Moment bounds for two spin-1 ions joined by two ligands at 105°

The cluster has eight orbitals and 12 electrons, with model parameters in eV:
- ions A and B: orbitals d₁ and d₂ at ε = −12; U = 8, J = 1
- ligands L and M: orbitals x and y at ε = −6; U = 4, J = 1.2
Each atom has Σ εᵢnᵢ + U Σ nᵢ↑nᵢ↓, plus Kanamori's (U − 5J/2)nᵢnⱼ − 2J Sᵢ·Sⱼ + J(c†ᵢ↑c†ᵢ↓cⱼ↓cⱼ↑ + h.c.) for each pair of its orbitals. The hopping −t Σσ (c†ᵢσ cⱼσ + h.c.) has t = 0.95 for A(d₁)–L(x) and A(d₁)–M(x); t = −0.95 for B(d₁)–L(x) and B(d₁)–M(x); t = 0.73 for A(d₁)–L(y), B(d₁)–L(y), A(d₁)–M(y) and B(d₁)–M(y).

E(S) is this finite model's lowest energy with total spin S, measured from −62 eV, the rounded minimum without hopping. Do high-degree operators on single atoms or bilinears between atoms give the better lower bound?

Bounds are rounded outwards (lower ones down, upper ones up). Gaps and percentages come from the printed numbers, and those marked ≤ are rounded up.

Writing n(s) for n electrons with spin s, the interacting atoms have these lowest energies at and near their fillings:
- A and B: 1(1/2) at −12; 2(0) at −17; 2(1) at −19; 3(1/2) at −17
- L and M: 2(0) at −9.2; 2(1) at −11.6; 3(1/2) at −12; 4(0) at −12

Without hopping, a lowest state has 2(1) on A, 4(0) on L, 4(0) on M and 2(1) on B, at −19 − 12 − 12 − 19. With it, numerical eigenvectors give E(0) ≤ −1.9151, E(1) ≤ −1.9120 and E(2) ≤ −1.9058. For certified lower bounds we minimize ⟨H⟩ over symmetric moments that make ⟨X†Y⟩ positive semidefinite for X and Y in one list for the whole cluster, in a state annihilated by Σnᵢ − 12, by the total Sᶻ − S and S⁺, and by operators that lead to an impossible sector. The list always has 1, c, c† and the bilinears within each atom.

One route adds the bilinears between atoms, which gives the D, Q and G conditions. The other makes each interacting atom's density matrix positive, and adds the spin-½ parts of its cubic operators c†cc and quintic ones c†c†ccc, with adjoints, in which just one orbital, a hopping one, appears an odd number of times. For example, with A's orbitals numbered in order, the commutator of c₁↑ with that atom's energy is −12c₁↑ + 8n₁↓c₁↑ + 5n₂↑c₁↑ + 6n₂↓c₁↑ − S⁻₂c₁↓ + c†₁↓c₂↓c₂↑. Spin dressing adds Sᶻc↑ + S⁻c↓, with an ion's spin and another atom's hopping electron.

constraints | moments for each S | seconds | E(0) ≥ | E(1) ≥ | E(2) ≥ | gap/|E(0)|
atomic density matrices | 111, 225, 225 | 0.4 | −2.979 | −2.964 | −1.9168 | 56%
those + cubic | 283, 569, 569 | 2.3 | −2.335 | −2.245 | −1.9060 | 22%
those + cubic + quintic | 679, 1361, 1361 | 13 | −2.211 | −2.162 | −1.9060 | 15%
DQG | 289, 696, 696 | 2.3 | −1.9518 | −1.9151 | −1.9059 | 1.9%
DQG + atomic density matrices | 299, 713, 713 | 6.6 | −1.9237 | −1.9140 | −1.9059 | 0.45%
both routes | 811, 1737, 1737 | 49 | −1.9192 | −1.9123 | −1.9059 | 0.21%
both + spin dressing | 998, 2137, 2137 | 91 | −1.9175 | −1.9123 | −1.9059 | 0.13%

For the singlet, which hopping takes down to −1.92 eV, the atomic route leaves 8.1 times the gap that DQG does. The trial states put the triplet 3.1 meV above the singlet, and the table proves at least 2.8 meV. These are some uncertified optimal moments for S = 0, each rounded on its own, where a hop is Σσ (c†c + h.c.).

mean of | first row | with cubic | DQG | last row | trial state, symmetrized
electrons in A(d₁) | 1.000 | 1.135 | 1.234 | 1.235 | 1.236
electrons in A(d₂) | 1.583 | 1.227 | 1.060 | 1.002 | 1.000
electrons in L(x) | 1.619 | 1.778 | 1.791 | 1.835 | 1.836
electrons in L(y) | 1.797 | 1.860 | 1.915 | 1.928 | 1.929
electrons in B(d₁) | 1.000 | 1.135 | 1.234 | 1.235 | 1.236
electrons in B(d₂) | 1.583 | 1.227 | 1.060 | 1.002 | 1.000
spin squared on A | 1.271 | 1.537 | 1.607 | 1.700 | 1.702
spin squared on B | 1.271 | 1.537 | 1.607 | 1.700 | 1.702
hop A(d₁)–L(x) | 0.971 | 0.645 | 0.559 | 0.531 | 0.531
hop A(d₁)–L(y) | 0.556 | 0.471 | 0.300 | 0.308 | 0.306
hop L(x)–B(d₁) | −0.971 | −0.645 | −0.559 | −0.531 | −0.531
hop L(y)–B(d₁) | 0.556 | 0.471 | 0.300 | 0.308 | 0.306
spin product of A and B | −0.854 | −1.268 | −1.406 | −1.545 | −1.550

Scaling every hopping changes the comparison as follows, leaving out S = 2 (within 1 meV throughout).

S | factor | E(S) ≤ | with cubic | gap | DQG | gap
0 | 0.25 | −0.17126 | −0.1770 | 3.4% | −0.17136 | 0.058%
0 | 0.5 | −0.6148 | −0.6790 | 10% | −0.6169 | 0.34%
0 | 2 | −6.3872 | −6.769 | 6.0% | −6.4415 | 0.85%
0 | 4 | −18.9703 | −19.081 | 0.58% | −18.9857 | 0.081%
1 | 0.25 | −0.17129 | −0.1756 | 2.5% | −0.17130 | ≤0.01%
1 | 0.5 | −0.61487 | −0.6624 | 7.7% | −0.61499 | 0.020%
1 | 2 | −5.7776 | −6.397 | 11% | −5.8350 | 0.99%
1 | 4 | −15.5316 | −15.902 | 2.4% | −15.5565 | 0.16%